Two-electron density-matrix bounds for methylphosphine (CH₃PH₂), (10e, 10o)

The model geometry is Cs, with these bond lengths in Å: C–P 1.86; C–H1, C–H3 1.10; C–H2 1.09; P–H4, P–H5 1.42. Angles: H2–C–P 114°, H1–C–P 109°, H4–P–C 97°. Dihedrals: H2–C–P–H4 −47°, H1–C–P–H4 75°, H3–C–P–H4 −169°. H is the Coulomb Hamiltonian of 10 electrons in the 10 natural orbitals of a ¹A′ CASSCF/cc-pVDZ solution, with 8 inner orbitals (7 a′, 1 a″) kept full. This finite model is defined by its integrals in double precision, and its lower bounds say nothing about the continuum.

Orbitals (Cs labels; main atomic weights):
1 (a′): σ(C–P, P–H); P 3p 47%, H4/H5 1s 31%
2 (a′): σ(C–H1, C–H3); H1/H3 1s 41%, C 2s 28%, C 2p 26%
3 (a″): σ(C–H1, C–H3); C 2p 44%, H1/H3 1s 31%
4 (a″): σ(P–H); H4/H5 1s 44%, P 3p 31%
5 (a′): σ(C–P); C 2p 40%, P 3p 38%
6 (a′): σ*(C–P); P 3p 29%, C 2p 20%, P 3s 16%
7 (a″): σ*(P–H); P 3p 41%, H4/H5 1s 40%
8 (a′): σ*(C–P, P–H); P 3p 45%, H4/H5 1s 36%
9 (a″): σ*(C–H1, C–H3); H1/H3 1s 42%, C 2p 35%
10 (a′): σ*(C–H1, C–H3); H1/H3 1s 47%, C 2p 23%

The determinant Φ with occupations |2222200000⟩ lies at −381.5077 hartree. E is H's lowest singlet eigenvalue, in millihartree (mEh) from there, and −E will be called the correlation energy. How closely does each positivity condition bound E, and what does it forbid?

Energy bounds are rounded outwards (lower ones down, upper ones up). The gaps and percentages that follow come from the printed numbers, and are rounded down where marked ≥.

⟨H⟩ is linear in the one- and two-electron density matrices (the moments), so its minimum under conditions that every state obeys is a lower bound, here certified in interval arithmetic. The minimizing moments are called the optimum. With annihilators a, occupations n = a†a and their total N, ⟨B†B⟩ ≥ 0 for any linear combination B of monomials aa (D), a†a† (Q) or a†a (G). For aaa (T1) or a†aa (T2), the three-electron terms cancel in ⟨B†B + BB†⟩ ≥ 0. The moments are spin-invariant, and obey the sum rules ⟨X(N − 10)⟩ = ⟨XS_z⟩ = 0 for X = 1 or a†a. So the 10 electrons form 15 singlet and 30 triplet pairs, as do the 10 holes. The 1,358 distinct moments fill blocks of these sizes.
operators | A′ | A″
D, Q, spin 0 | 31 | 24
D, Q, spin 1 | 21 | 24
G, spin 0 | 52 | 48
G, spin 1 | 52 | 48
T1, spin 1/2 | 166 | 164
T1, spin 3/2 | 56 | 64
T2, spin 1/2 | 504 | 496
T2, spin 3/2 | 222 | 228

H couples Φ by V = 121 mEh to a function with occupations |2112200011⟩ that lies Δ = 2127 above it, so those two alone reach about Δ/2 − √(V² + Δ²/4) = −6.9. Full CI (9,772 ¹A′ functions) gives a state Ψ with the leading weights |2222200000⟩ 0.947, |2112200011⟩ 0.0035, |2222020000⟩ 0.0027, |1221201100⟩ 0.0026, |2220202000⟩ 0.0025, |2221101100⟩ 0.0025 and occupations 1.983, 1.982, 1.979, 1.975, 1.974, 0.024, 0.023, 0.021, 0.021, 0.020. Ψ proves E ≤ −89.2705 and is numerically exact, so a lower bound's gap to that is its own slack. Among cheaper upper bounds, CISD (183 functions) gives −85.3, CISDT (1,035 functions) gives −85.5 and CISDTQ (3,333 functions) gives −89.187.

In the ladder, Pauli caps each spin orbital at one electron. An eigenvalue is the least value of a condition's mean square over B with coefficients of norm 1, and the last column has those below −10⁻⁵ of the next two conditions, at each optimum.
conditions | E ≥ | gap | gap over −E | seconds | eigenvalues
D | −6435 | 6345.7295 | 7108% | 1.2 | Q −3.8, G −19
D+Pauli | −4774 | 4684.7295 | 5248% | 1.3 | Q −1.0, G −7.4
DQ | −1631 | 1541.7295 | 1727% | 1.3 | G −4.0, T1 −0.50
DG | −101.45 | 12.1795 | 14% | 1.5 | Q −0.025, T1 −0.022
DQG | −98.31 | 9.0395 | 10% | 1.8 | T1 −0.0056, T2 −0.011
DQG+T1 | −91.43 | 2.1595 | 2.4% | 5.0 | T2 −0.0031
DQG+T2 | −89.4341 | 0.1636 | 0.18% | 51 | –
DQG+T1+T2 | −89.4341 | 0.1636 | 0.18% | 49 | –

D alone lets orbital 2 [σ(C–H1, C–H3)] hold 4.41 electrons, and Pauli closes 26% of the D gap.

The D+Pauli optimum violates Q, for example on orbitals 1 [σ(C–P, P–H)] and 4 [σ(P–H)]. For B = a†₁↑a†₄↑, B†B = (1−n₁↑)(1−n₄↑) = 1 − n₁↑ − n₄↑ + n₁↑n₄↑ has the rounded mean 0.000 in Ψ, but −0.875 in that optimum. In all, Q closes 67% of the D+Pauli gap. Imposing this inequality alone gives E ≥ −4719, or 1.7% of the gain from Q. All of Q on these 2 orbitals gives E ≥ −4656, or 3.8% of that gain.

The DQ optimum violates G, for example on orbitals 3 [σ(C–H1, C–H3)] and 4 [σ(P–H)]. For B = a†₃↑a₄↑, B†B = (1−n₃↑)n₄↑ = n₄↑ − n₃↑n₄↑ has the mean 0.011 in Ψ, but −1.369 in that optimum. In all, G closes 99.4% of the DQ gap. Imposing this inequality alone gives E ≥ −1628, or 0.2% of the gain from G. All of G on these 2 orbitals gives E ≥ −1627, or 0.3% of that gain.

The DG optimum violates Q, for example on orbitals 1 [σ(C–P, P–H)], 5 [σ(C–P)] and 6 [σ*(C–P)]. Take B₁ = a†₆↑a†₆↓, B₂ = a†₅↑a†₅↓ and B₃ = a†₁↑a†₁↓.
rounded mean of | Ψ | DG
B₁†B₁ = (1−n₆↑)(1−n₆↓) = 1 − n₆↑ − n₆↓ + n₆↑n₆↓ | 0.9823 | 0.9844
B₂†B₂ = (1−n₅↑)(1−n₅↓) = 1 − n₅↑ − n₅↓ + n₅↑n₅↓ | 0.0062 | 0.0052
B₃†B₃ = (1−n₁↑)(1−n₁↓) = 1 − n₁↑ − n₁↓ + n₁↑n₁↓ | 0.0031 | 0.0030
B₁†B₂ = a₆↓a₆↑a†₅↑a†₅↓ = a†₅↑a†₅↓a₆↓a₆↑ | −0.0527 | −0.0589
B₁†B₃ = a₆↓a₆↑a†₁↑a†₁↓ = a†₁↑a†₁↓a₆↓a₆↑ | −0.0326 | −0.0587
B₂†B₃ = a₅↓a₅↑a†₁↑a†₁↓ = a†₁↑a†₁↓a₅↓a₅↑ | 0.0026 | −0.0016
For B = B₁ + 6B₂ + 7B₃, the last column gives ⟨B†B⟩ = 0.9844 + 36×0.0052 + 49×0.0030 − 12×0.0589 − 14×0.0587 − 84×0.0016 = −0.3444, against 0.4870 in Ψ. In all, Q closes 26% of the DG gap. Imposing this 3×3 block alone gives E ≥ −101.41, or 1.3% of the gain from Q. All of Q on these 3 orbitals gives E ≥ −101.38, or 2.2% of that gain.

The DQG optimum violates T1, for example on orbitals 1 [σ(C–P, P–H)], 5 [σ(C–P)] and 6 [σ*(C–P)]. Take B₁ = a₆↑a₁↓a₁↑ and B₂ = a₆↑a₅↑a₁↓ (braces are anticommutators).
rounded mean of | Ψ | DQG
{B₁†, B₁} = n₁↑n₁↓n₆↑ + (1−n₁↑)(1−n₁↓)(1−n₆↑) = 1 − n₁↑ − n₁↓ − n₆↑ + n₁↑n₁↓ + n₁↑n₆↑ + n₁↓n₆↑ | 0.0089 | 0.0060
{B₂†, B₂} = n₁↓n₅↑n₆↑ + (1−n₁↓)(1−n₅↑)(1−n₆↑) | 0.0049 | 0.0012
{B₁†, B₂} = −[n₁↓n₆↑ − (1−n₁↓)(1−n₆↑)]a†₁↑a₅↑ = (1 − n₁↓ − n₆↑)a†₁↑a₅↑ | −0.0033 | −0.0034
In the last column the cross term's size exceeds the Cauchy–Schwarz limit √(0.0060×0.0012) = 0.0027. For B = B₁ + 2B₂, ⟨B†B + BB†⟩ = 0.0060 + 4×0.0012 − 4×0.0034 = −0.0028, against 0.0153 in Ψ. In all, T1 closes 76% of the DQG gap. Imposing this 2×2 block alone gains next to nothing. All of T1 on these 3 orbitals gains next to nothing.

The DQG optimum violates T2, for example on orbitals 1 [σ(C–P, P–H)], 4 [σ(P–H)], 5 [σ(C–P)], 6 [σ*(C–P)] and 8 [σ*(C–P, P–H)]. Take B₁ = a†₄↓a₈↑a₅↑, B₂ = a†₄↓a₆↑a₅↑ and B₃ = a†₄↓a₆↑a₁↑.
rounded mean of | Ψ | DQG
{B₁†, B₁} = (1−n₄↓)n₅↑n₈↑ + n₄↓(1−n₅↑)(1−n₈↑) = n₄↓ − n₄↓n₅↑ − n₄↓n₈↑ + n₅↑n₈↑ | 0.01018 | 0.00707
{B₂†, B₂} = (1−n₄↓)n₅↑n₆↑ + n₄↓(1−n₅↑)(1−n₆↑) | 0.00634 | 0.00392
{B₃†, B₃} = n₁↑(1−n₄↓)n₆↑ + (1−n₁↑)n₄↓(1−n₆↑) | 0.00417 | 0.00361
{B₁†, B₂} = [(1−n₄↓)n₅↑ − n₄↓(1−n₅↑)]a†₈↑a₆↑ = −(n₄↓ − n₅↑)a†₈↑a₆↑ | 0.00465 | 0.00507
{B₁†, B₃} = [(1−n₄↓) + n₄↓]a†₅↑a†₈↑a₆↑a₁↑ = a†₅↑a†₈↑a₆↑a₁↑ | −0.00163 | −0.00053
{B₂†, B₃} = [(1−n₄↓)n₆↑ − n₄↓(1−n₆↑)]a†₅↑a₁↑ = −(n₄↓ − n₆↑)a†₅↑a₁↑ | 0.00106 | 0.00143
For B = 2B₁ − 3B₂ + B₃, the last column gives ⟨B†B + BB†⟩ = 4×0.00707 + 9×0.00392 + 0.00361 − 12×0.00507 − 4×0.00053 − 6×0.00143 = −0.00437, against 0.03327 in Ψ. In all, T2 closes 98% of the DQG gap. Imposing this 3×3 block alone gains next to nothing. All of T2 on these 5 orbitals gives E ≥ −98.09, or 2.5% of the gain from T2.

T2 closes 92% of the DQG+T1 gap. Its eigenvalue −0.0031 at that optimum belongs to B = 0.24 n₇↓a₄↑ − 0.23 a†₃↓a₄↓a₄↑ + 0.23 n₇↑a₄↑ − 0.22 n₄↓a₄↑ + 0.18 n₈↑a₄↑ + …

The optima's moments, here and above, are uncertified. In this selection, n with no arrow counts both spins, and S is an orbital's spin.
rounded mean of | Ψ | DQG+T1+T2 | DQG+T1 | DQG | DQ
n₁ | 1.983 | 1.983 | 1.983 | 1.978 | 1.000
n₂ | 1.982 | 1.982 | 1.981 | 1.979 | 1.000
n₃ | 1.979 | 1.979 | 1.978 | 1.976 | 1.000
n₄ | 1.975 | 1.975 | 1.973 | 1.973 | 1.000
n₅ | 1.974 | 1.974 | 1.972 | 1.972 | 1.000
n₆ | 0.024 | 0.024 | 0.025 | 0.025 | 1.000
n₇ | 0.023 | 0.023 | 0.023 | 0.026 | 1.000
n₈ | 0.021 | 0.021 | 0.022 | 0.025 | 1.000
n₉ | 0.021 | 0.021 | 0.021 | 0.024 | 1.000
n₁₀ | 0.020 | 0.020 | 0.021 | 0.022 | 1.000
a†₆↑a†₆↓a₅↓a₅↑ | −0.053 | −0.053 | −0.052 | −0.055 | 0.021
a†₇↑a†₇↓a₄↓a₄↑ | −0.051 | −0.051 | −0.052 | −0.064 | 0.042
a†₁₀↑a†₁₀↓a₂↓a₂↑ | −0.051 | −0.051 | −0.053 | −0.068 | −0.067
S₇·S₈ | −0.005 | −0.005 | −0.005 | −0.003 | −0.002

So −89.4341 ≤ E ≤ −89.2705. CISD provably holds at least 85.3/98.31 ≥ 86.7% of the correlation energy by DQG, and 85.3/89.4341 ≥ 95.3% by DQG+T1+T2.